The dipole moment μ_y of lumazine from density matrices under an energy cap

Lumazine, C₆H₄N₄O₂, has the SMILES O=c1[nH]c(=O)c2nccnc2[nH]1, whose order numbers its heavy atoms. It is held planar, with these (y, z) in Å: O1 (1.13, −3.37), C2 (0.58, −2.29), N3 (−0.80, −2.13), C4 (−1.56, −0.94), O5 (−2.77, −0.97), C6 (−0.71, 0.28), N7 (−1.30, 1.48), C8 (−0.50, 2.54), C9 (0.90, 2.41), N10 (1.51, 1.23), C11 (0.69, 0.16), N12 (1.28, −1.09). Hydrogens lie on the outer bisectors, with N–H = 1.01 Å and C–H = 1.09 Å. Ĥ is the Coulomb Hamiltonian of 8 of its 14 valence π electrons (76 electrons in all are frozen) in 8 orbitals: π₄² π₅² π₆² π₇² of Hartree–Fock (RHF) in 6-31G, and the lowest 4 of the 5 virtual π combinations closest to the STO-3G space. Its rounded integrals define a finite-basis problem, not the continuum one. Energies are in mEh, with totals counted from E(RHF) = −596.821 Eh. The Fock levels are π₄ −508 (22% on N12), π₅ −465 (33% on N10), π₆ −440 (42% on N3), π₇ −369 (23% on C8), π₈ 98, π₉ 141 (36% on C11), π₁₀ 212 (29% on C2) and π₁₁ 281 (21% on C2). Percentages are uncertified weights of orbitals on atoms and, below, of vectors in excitations i → a of the RHF determinant (only the largest are listed).

ψ is the lowest of 1764 ¹A′ states (in Cs), and A is the dipole moment μ_y, Σqy over all charges q, about the centre of nuclear charge (in D). Operators are projected on these states. Enclose ⟨A⟩ in ψ by semidefinite programs over the 1108 elements of the one- and two-electron density matrices, given the electron number N, the spin S and an upper bound U on the energy. Bounds are rounded outwards. Widths are taken from the printed bounds; other table entries, intermediate steps and diagnostics use unrounded values.

The one-electron matrix of A has the rounded eigenvalues −6.76, −5.31, −4.49, −2.43, 1.16, 2.27, 4.96, 9.47, and the frozen electrons add 5.58. Filling the unrounded ones from either end with 4 pairs gives A₋ = −32.4 ≤ A ≤ A₊ = 41.3. Shell by shell, RHF gives 5.577 (frozen electrons) − 2×1.179 (π₄) − 2×2.420 (π₅) + 2×3.323 (π₆) − 2×1.162 (π₇) ≈ 2.70. Every state has ⟨O†O⟩ ≥ 0 for O ~ aa (D), a†a† (Q) and a†a (G), and ⟨O†O + OO†⟩ ≥ 0 for aaa (T1). For O ~ a†a that keep its spin and spatial symmetry, the eigenstate ψ also obeys 28 Brillouin equations ⟨[Ĥ, O]⟩ = 0 (B) and, being the lowest, stability, ⟨[O†, [Ĥ, O]]⟩ ≥ 0 (St). So ⟨A⟩ lies between the extremes of A over all density matrices that pass these tests and have ⟨Ĥ⟩ ≤ U; no gap is needed. With U = −56.65, from full CI, verified dual solutions give these intervals, whose widths are in units of 0.0537, the distance from RHF's 2.7008 to the uncertified true 2.6471:
conditions | largest block | seconds | energy ≥ | ⟨A⟩ | width
D and occupations ≤ 2 | 36 | 1.7 | −1761 | [−32.3, 39.1] | 1300
DQ | 36 | 1.8 | −492 | [−6.1, 13.0] | 360
DQG | 64 | 3.6 | −69 | [0.2, 5.2] | 93
DQG + B | 64 | 3.5 | −69 | [2.0, 3.5] | 28
DQG + T1 | 168 | 9.8 | −60.0 | [1.4, 4.0] | 48
DQG + T1 + B | 168 | 10 | −60.0 | [2.37, 3.01] | 12

B removes 70% of the DQG width. It cannot raise the energy bound, since the relaxed set is closed under orbital rotations. T1 takes the distance from that bound to U from 12.35 to 3.35, for which a square-root law predicts a width of 5×√(3.35/12.35) ≈ 2.6; it is 2.6. Keeping occupations between 0 and 2, DQG + B gives [1.7, 3.8] without D, [1.7, 3.8] without Q and [−4.4, 11.4] without G.

On states of this N and S, with the squares O†O sorted by O's spin, the DQG certificates read, with rounded multipliers, A − 0.2 ⪰ 0.101(U − Ĥ) + squares, whose mean in ψ includes 49% from singlet G, 18% from triplet G and 17% from singlet D; and 5.2 − A ⪰ 0.101(U − Ĥ) + squares, whose mean in ψ includes 49% from singlet G, 22% from triplet G and 13% from singlet Q. DQG's extreme one-electron density matrices (uncertified) differ most in:
element | of A | at the minimum | in ψ | at the maximum
π₇–π₈ | 2.89 | −0.128 | −0.011 | 0.128
π₆–π₁₀ | 2.87 | −0.097 | 0.013 | 0.097
π₇–π₉ | 2.27 | −0.086 | −0.022 | 0.076
π₆–π₈ | 1.38 | −0.057 | −0.0004 | 0.060
The minimum has |⟨[Ĥ, O]⟩| = 120 for the rotation of π₆ into π₁₀, and a violated doublet T1 condition, led by a(π₆) a(π₆) a(π₁₁). The maximum has |⟨[Ĥ, O]⟩| = 110 for the rotation of π₇ into π₈, and a violated doublet T1 condition, led by a(π₆) a(π₆) a(π₁₁).

Looser caps give these intervals, beside the extremes over genuine states under the same cap:
cap U | all ¹A′ states (uncertified) | DQG | DQG + B | DQG + B + St
none | – | [A₋, 41.3] | [−27.7, 33.4] | [−12.7, 20.0]
0 (RHF) | [−2.7, 8.0] | [−3.2, 8.6] | [0.7, 5.0] | [0.7, 5.0]
−53.6 (CISD) | [1.4, 3.9] | [−0.1, 5.5] | [1.9, 3.6] | [1.9, 3.6]
−56.65 (full CI) | [2.602, 2.692] | [0.2, 5.2] | [2.0, 3.5] | [2.0, 3.5]

Under the RHF and CISD caps, DQG + B gives a narrower interval than perfect knowledge of which density matrices belong to states would. With no cap, B and St leave 44% of DQG's interval, and B alone 83%. Every interval contains the RHF value, 2.701, so the direction of the correlation shift is not decided. ⟨A⟩ is positive, as DQG is the first to prove.